Sharing out the kinetic energy in He₄H⁸⁺ as a piece of the body-centred cubic lattice

Nuclei 1–5, of charges 2, 2, 2, 1, 2, are fixed at (0,0,0), (0,0,2), (0,2,2), (1,1,1) and (2,2,2), in units of 1.5/√3. An electron in ℝ³, at distances r₁, …, r₅ from them, has H = −½Δ − 2/r₁ − 2/r₂ − 2/r₃ − 1/r₄ − 2/r₅ in atomic units. How well do fragments of fewer than 5 nuclei bound its ground energy E from below?

Bounds are rounded outwards (lower ones down, upper ones up). Gaps, and the percentages of them closed, come from the printed bounds.

The point group C₂ makes the sites within {1,5} and {2,3} equivalent. The distances are
site | to 1 | to 2 | to 3 | to 4 | to 5
1 | 0 | 1.73 | 2.45 | 1.5 | 3
2 | 1.73 | 0 | 1.73 | 1.5 | 2.45
4 | 1.5 | 1.5 | 1.5 | 0 | 1.5

If H is an average of Hamiltonians with charges on fewer sites, E is at least the average of their ground energies, since H's ground state is a trial state for each of these fragments. If each fragment's weight is shared among its images under C₂, it's enough to match the total charges 4 on {1,5}, 4 on {2,3} and 1 on {4}. Single atoms do best with charge 9 each and the weights 4/9, 4/9 and 1/9, which gives E ≥ −40.5. For more sites, a search with linear programs picks weights, and charges in steps of 0.5. Pairs are certified in spheroidal coordinates, larger fragments by Birman–Schwinger.

With nearest-neighbour pairs:
−½Δ − 8/r₁ − 1/r₄ (sites 1.5 apart) ≥ −32.67, weight 1/2
−½Δ − 8/r₂ − 1/r₄ (sites 1.5 apart) ≥ −32.67, weight 1/2
The charges add up: (1/2)(8) = 4 on {1,5}; (1/2)(8) = 4 on {2,3}; (1/2)(1) + (1/2)(1) = 1 on {4}. So E ≥ −(1/2)(32.67) − (1/2)(32.67) ≥ −32.67.

With all pairs:
−½Δ − 4.5/r₁ − 4.5/r₃ (sites 2.45 apart) ≥ −11.97, weight 2/3
−½Δ − 4.5/r₁ − 4.5/r₅ (sites 3 apart) ≥ −11.63, weight 1/9
−½Δ − 4.5/r₂ − 4.5/r₄ (sites 1.5 apart) ≥ −13.27, weight 2/9
The charges add up: (2/3)(4.5) + (1/9)(9) = 4 on {1,5}; (2/3)(4.5) + (2/9)(4.5) = 4 on {2,3}; (2/9)(4.5) = 1 on {4}. So E ≥ −(2/3)(11.97) − (1/9)(11.63) − (2/9)(13.27) ≥ −12.23.

With triples:
−½Δ − 3/r₁ − 3/r₂ − 3/r₅ (sites 1.73, 3, 2.45 apart) ≥ −7.65, weight 2/3
−½Δ − 3/r₂ − 3/r₃ − 3/r₄ (sites 1.73, 1.5, 1.5 apart) ≥ −8.96, weight 1/3
The charges add up: (2/3)(6) = 4 on {1,5}; (2/3)(3) + (1/3)(6) = 4 on {2,3}; (1/3)(3) = 1 on {4}. So E ≥ −(2/3)(7.65) − (1/3)(8.96) ≥ −8.09.

With quadruples:
−½Δ − 2.5/r₁ − 2/r₂ − 2.5/r₃ − 2/r₄ (sites 1.73, 2.45, 1.5, 1.73, 1.5, 1.5 apart) ≥ −7.35, weight 5/18
−½Δ − 2/r₁ − 2/r₂ − 2/r₃ − 2/r₅ (sites 1.73, 2.45, 3, 1.73, 2.45, 1.73 apart) ≥ −5.54, weight 11/36
−½Δ − 2.5/r₁ − 2.5/r₂ − 2.5/r₃ − 2.5/r₅ ≥ −7.43, weight 7/36
−½Δ − 2.5/r₁ − 2.5/r₂ − 2/r₄ − 2.5/r₅ (sites 1.73, 1.5, 3, 1.5, 2.45, 1.5 apart) ≥ −7.52, weight 2/9
The charges add up: (5/18)(2.5) + (11/36)(4) + (7/36)(5) + (2/9)(5) = 4 on {1,5}; (5/18)(4.5) + (11/36)(4) + (7/36)(5) + (2/9)(2.5) = 4 on {2,3}; (5/18)(2) + (2/9)(2) = 1 on {4}. So E ≥ −(5/18)(7.35) − (11/36)(5.54) − (7/36)(7.43) − (2/9)(7.52) ≥ −6.86.

All 5 nuclei together, with 11 Sturmian shells each, give −6.397 ≤ E ≤ −6.363 in 2.4 s. Gaps are measured from −6.363.
fragments | site sets tried | lower | gap/(−E) | previous gap closed | added time
atoms | 3 | −40.5 | 536% | – | –
nearest-neighbour pairs | 2 | −32.67 | 413% | 23% | 0.4 s
all pairs | 6 | −12.23 | 92% | 78% | 0.3 s
triples | 6 | −8.09 | 27% | 71% | 12 s
quadruples | 3 | −6.86 | 7.8% | 71% | 21 s

By weight, the chosen pairs are 2.30 apart, against 1.91 over all 10 pairs. Searching again without one pair and its equivalents takes −12.23 to −12.39 for {1,3}, −12.35 for {2,4} and −12.26 for {1,5}. The pair bound lets each fragment choose its own state, with these uncertified moments:
state | ⟨−½Δ⟩ | ⟨1/r⟩ at 1,5 | ⟨1/r⟩ at 2,3 | ⟨1/r⟩ at 4
{1,3}, charges 4.5, 4.5 | 10.1 | 2.45 | 2.45 | –
{1,5}, charges 4.5, 4.5 | 10.1 | 2.42 | – | –
{2,4}, charges 4.5, 4.5 | 9.55 | – | 2.53 | 2.53
all 5 | 1.5 | 0.635 | 1.09 | 0.972
On average they pay 9.98 of kinetic energy for 22.2 of attraction, where the real state pays 1.5 for 7.9.

The nuclei repel by at least 16.86, so the −12.23 from all pairs, unlike the atoms' bound, puts this geometry above −2, the energy of He⁺ and 4 distant bare nuclei.